A stack of three layers of electrons and holes

Fermions with the Coulomb interaction fill parallel planes, each with density 1/(πr_s²) and a neutralizing background in that plane, with no tunnelling. In Hartree units, we bound the ground-state energy per particle, ε, for d = 10, 20 and 40.

Layer | Height z | Charge | r_s | Flavours | Principal masses
1 | 0 | −1 | 30 | 1 | 1, 9
2 | d | 1 | 20 | 2 | 5
3 | 2d | −1 | 20 | 6 | 1

Bounds on ε are rounded outwards (lower ones down, upper ones up). Gaps and the trial's gain come from the printed numbers.

A layer with ν flavours has kinetic energy at least t = 1/(ν m r_s²), and its Fermi sea has the exchange energy −8/(3π√ν r_s), with m the masses' geometric mean and exchange reduced by the ellipse. From above, each layer is independently a sea, a polarized sea or a crystal (a polarized determinant of Gaussians on a triangular lattice). Let x be its share of the particles.

Layer | Share x | t | Exchange | Best state | Kinetic | Potential
1 | 4/22 | 0.000370 | −0.0263 | crystal | 0.00202 | −0.03470
2 | 9/22 | 0.000250 | −0.0300 | crystal | 0.00225 | −0.05298
3 | 9/22 | 0.000417 | −0.0173 | crystal | 0.00592 | −0.05065
So Σxt = 0.00034 and ε ≤ −0.0449.

From below (Onsager, Lieb–Narnhofer), smear each charge of layer i, and its background, over a ball of radius Rᵢ, and let zᵢⱼ be the layers' distances. By Newton's theorem that can only lower repulsion, and leaves attraction alone if Rᵢ + Rⱼ ≤ zᵢⱼ. The smeared energy is positive, once the self-energies 3x/(5R) are added. A sheet's potential is −2πn|z|, so unsmearing the backgrounds costs xᵢ⟨|zᵢⱼ + h − h′| − zᵢⱼ⟩/r_s,j² for each ordered pair of layers, h and h′ being heights in their balls. Within a layer that's 18xR/(35r_s²). For hollow shells 3/5 and 18/35 become 1/2 and 2/3.

d = 10 | 1 | 2 | 3
R | 5.4 | 4.6 | 5.4
R/r_s | 0.18 | 0.23 | 0.27
self-energy | 0.02020 | 0.05336 | 0.04545
own background | 0.00056 | 0.00242 | 0.00284
Opposite charges about touch for 1–2 (5.4 + 4.6 ≤ 10) and 2–3 (4.6 + 5.4 ≤ 10). No two layers' balls overlap. So ε ≥ 0.00034 − 0.11901 − 0.00582, which certifies −0.1245.

d = 20 | 1 | 2 | 3
R | 10.8 | 9.2 | 10.8
R/r_s | 0.36 | 0.46 | 0.54
self-energy | 0.01010 | 0.02668 | 0.02273
own background | 0.00112 | 0.00484 | 0.00568
Opposite charges about touch for 1–2 (10.8 + 9.2 ≤ 20) and 2–3 (9.2 + 10.8 ≤ 20). No two layers' balls overlap. So ε ≥ 0.00034 − 0.05951 − 0.01164, which certifies −0.0709.

d = 40 | 1 | 2 | 3
R | 21.1 | 18.9 | 21.1
R/r_s | 0.70 | 0.95 | 1.1
self-energy | 0.00517 | 0.01299 | 0.01163
own background | 0.00219 | 0.00994 | 0.01110
Opposite charges about touch for 1–2 (21.1 + 18.9 ≤ 40) and 2–3 (18.9 + 21.1 ≤ 40). No two layers' balls overlap. So ε ≥ 0.00034 − 0.02979 − 0.02323, which certifies −0.0527.

ε ≥ | d = 10 | d = 20 | d = 40
equal shells | −0.1072 (R = 5) | −0.0647 (R = 10) | −0.0545 (R = 18.3)
unequal shells | −0.1064 | −0.0644 | −0.0540
unequal balls | −0.1245 | −0.0709 | −0.0527
best gap/0.0452, the trial's gain over Σxt | 136% | 43% | 17%